Bounds on the spin states of a square-planar d⁷ complex

The cluster has seven orbitals and 11 electrons, with model parameters in eV:
- ion A: orbitals xz, yz, xy, z² and x²−y² at ε = −15.6, with x²−y² raised by 1; U = 4, J = 0.6
- ligand L: orbitals z² and x²−y² at ε = 0; no interaction
Each atom has Σ εᵢnᵢ + U Σ nᵢ↑nᵢ↓, plus Kanamori's (U − 5J/2)nᵢnⱼ − 2J Sᵢ·Sⱼ + J(c†ᵢ↑c†ᵢ↓cⱼ↓cⱼ↑ + h.c.) for each pair of its orbitals. The hopping −t Σσ (c†ᵢσ cⱼσ + h.c.) has t = 1.5 for A(z²)–L(z²); t = 2.55 for A(x²−y²)–L(x²−y²). Ligand orbitals are named after the d orbitals whose symmetry they share.

E(S) is this finite model's lowest energy with total spin S, measured from −53.6 eV, the rounded minimum without hopping. Which spin is lowest, and how much of the Hilbert space does a proof need?

Bounds are rounded outwards (lower ones down, upper ones up, after a tiny safety margin that can shift even round values). Unless stated otherwise, differences and percentages come from the printed numbers.

Write n(s) for an atom with n electrons and spin s. The atomic multiplets used below are
- A: 7(3/2) at −53.6; 7(1/2) at −52.508, −50.8 and −48.692; 8(1) at −49.6 and −48.6; 8(0) at −49.147, −48.4, −47.4 and −44.653; 9(1/2) at −43.4 and −42.4; 10(0) at −34
- L: 0 for any filling

Sort the states of spin S into classes by the multiplet on each atom. If a state's parts have lengths xₖ, then ⟨H⟩ ≥ Σ fₖxₖ² − 2Σ τₖₗxₖxₗ, where fₖ is class k's atomic energy and τₖₗ, for l < k, is the norm of the hopping between two classes. So this comparison matrix's lowest eigenvalue bounds E(S) from below. H also conserves the parity of the electron count in each of {A(z²), L(z²)}, {A(x²−y²), L(x²−y²)}, A(xz), A(yz) and A(xy), so each parity sector can have its own matrix, and E(S) is at least the least of their bounds. Numerically a lowest state lies in (odd, even, even, even, even) for S = 1/2 and (odd, odd, even, even, odd) for S = 3/2. There the matrix has 12 classes for S = 1/2 and four classes for S = 3/2.

class | A L | f | τ to earlier rows, S = 1/2 | τ to earlier rows, S = 3/2 | x² at the bound, S = 1/2 | true weight
1 | 7(3/2) 4(0) | 0 | no such state | – | – | –
2 | 7(1/2) 4(0) | 1.092 | – | no such state | 0.538 | 0.563
3 | 7(1/2) 4(0) | 2.8 | – | no such state | 0.0003 | <10⁻⁵
4 | 8(1) 3(1/2) | 4 | 2.99 to 2 | 1.50 to 1 | 0.250 | 0.254
5 | 8(0) 3(1/2) | 4.453 | 1.48 to 2 | no such state | 0.070 | 0.066
6 | 7(1/2) 4(0) | 4.908 | 0.887 to 4, 0.0631 to 5 | no such state | 0.010 | 0.008
7 | 8(1) 3(1/2) | 5 | no such state | 2.55 to 1 | – | –
8 | 8(0) 3(1/2) | 5.2 | 1.73 to 2, 0.512 to 6 | no such state | 0.066 | 0.058
9 | 8(0) 3(1/2) | 6.2 | 0.213 to 2, 1.50 to 3, 0.719 to 6 | no such state | 0.003 | 0.0001
10 | 8(0) 3(1/2) | 8.947 | 0.0453 to 2, 1.31 to 6 | no such state | 0.002 | 0.0008
11 | 9(1/2) 2(0) | 10.2 | 1.30 to 4, 1.73 to 5, 0.750 to 8, 0.501 to 10 | no such state | 0.013 | 0.007
12 | 9(1/2) 2(1) | 10.2 | 0.750 to 4, 3.00 to 5, 1.30 to 8, 0.868 to 10 | no such state | 0.018 | 0.017
13 | 9(1/2) 2(0) | 11.2 | 3.12 to 4, 0.208 to 5, 1.80 to 8, 1.30 to 9, 0.720 to 10 | no such state | 0.028 | 0.025
14 | 9(1/2) 2(1) | 11.2 | no such state | 2.55 to 4, 1.50 to 7 | – | –
15 | 10(0) 1(1/2) | 19.6 | 1.80 to 11, 3.12 to 12, 1.50 to 13 | no such state | 0.002 | 0.001

With their entries unrounded, the matrices' lowest eigenvalues are at least −2.112 and −1.545. Next, keep all states below a cut in f. Alone they give an upper bound. Keeping their coupling to the rest, whose own block is replaced by floors from its comparison matrix, gives a lower bound. For S = 1/2 the cuts keep 0, 35, 70, 90 and 110 of 112 states. The last row is a verified diagonalization, and the others took 0.1 s in all.

method | E(1/2) | E(3/2)
classes by charge alone | ≥ −2.245 | ≥ −1.746
classes by multiplet | ≥ −3.517 | ≥ −1.684
classes by multiplet and parity | ≥ −2.112 | ≥ −1.545
cut at 1 eV | ≥ −2.112 | [−1.545, 0.001]
cut at 3 eV | [−2.112, 1.093] | [−1.545, 0.001]
cut at 6 eV | [−2.112, −1.444] | [−1.545, −1.426]
cut at 10 eV | [−2.059, −1.447] | [−1.545, −1.426]
cut at 16 eV | [−1.990, −1.961] | [−1.545, −1.544]
all states | [−1.9894, −1.9893] | [−1.5442, −1.5441]

For S = 1/2 the multiplet bound in the sector shown misses the last row's upper end by 0.1227 eV, or 6.2% of |E(1/2)|, which measures the gain from hopping. Making the true state's couplings between classes all negative accounts for 64% of the unrounded slack; that part is interference around loops of classes. Finer classes needn't help: for S = 1/2, splitting the charge classes by multiplet lowers the bound. The ground state is a doublet, and the quartet is 445.1 to 445.3 meV higher. Given its upper bound, the rows down to classes by charge alone already exclude the other spin shown.

With every hopping scaled, the bound by multiplet and parity and a numerical eigenvector give these brackets.

factor | E(1/2) | E(3/2) | width/|E(1/2)|
0.25 | [0.8228, 0.8244] | [−0.11462, −0.11461] | –
0.5 | [0.106, 0.124] | [−0.43928, −0.43927] | –
1.5 | [−4.865, −4.568] | [−3.00997, −3.00996] | 6.5%
2 | [−7.882, −7.381] | [−4.66771, −4.66770] | 6.8%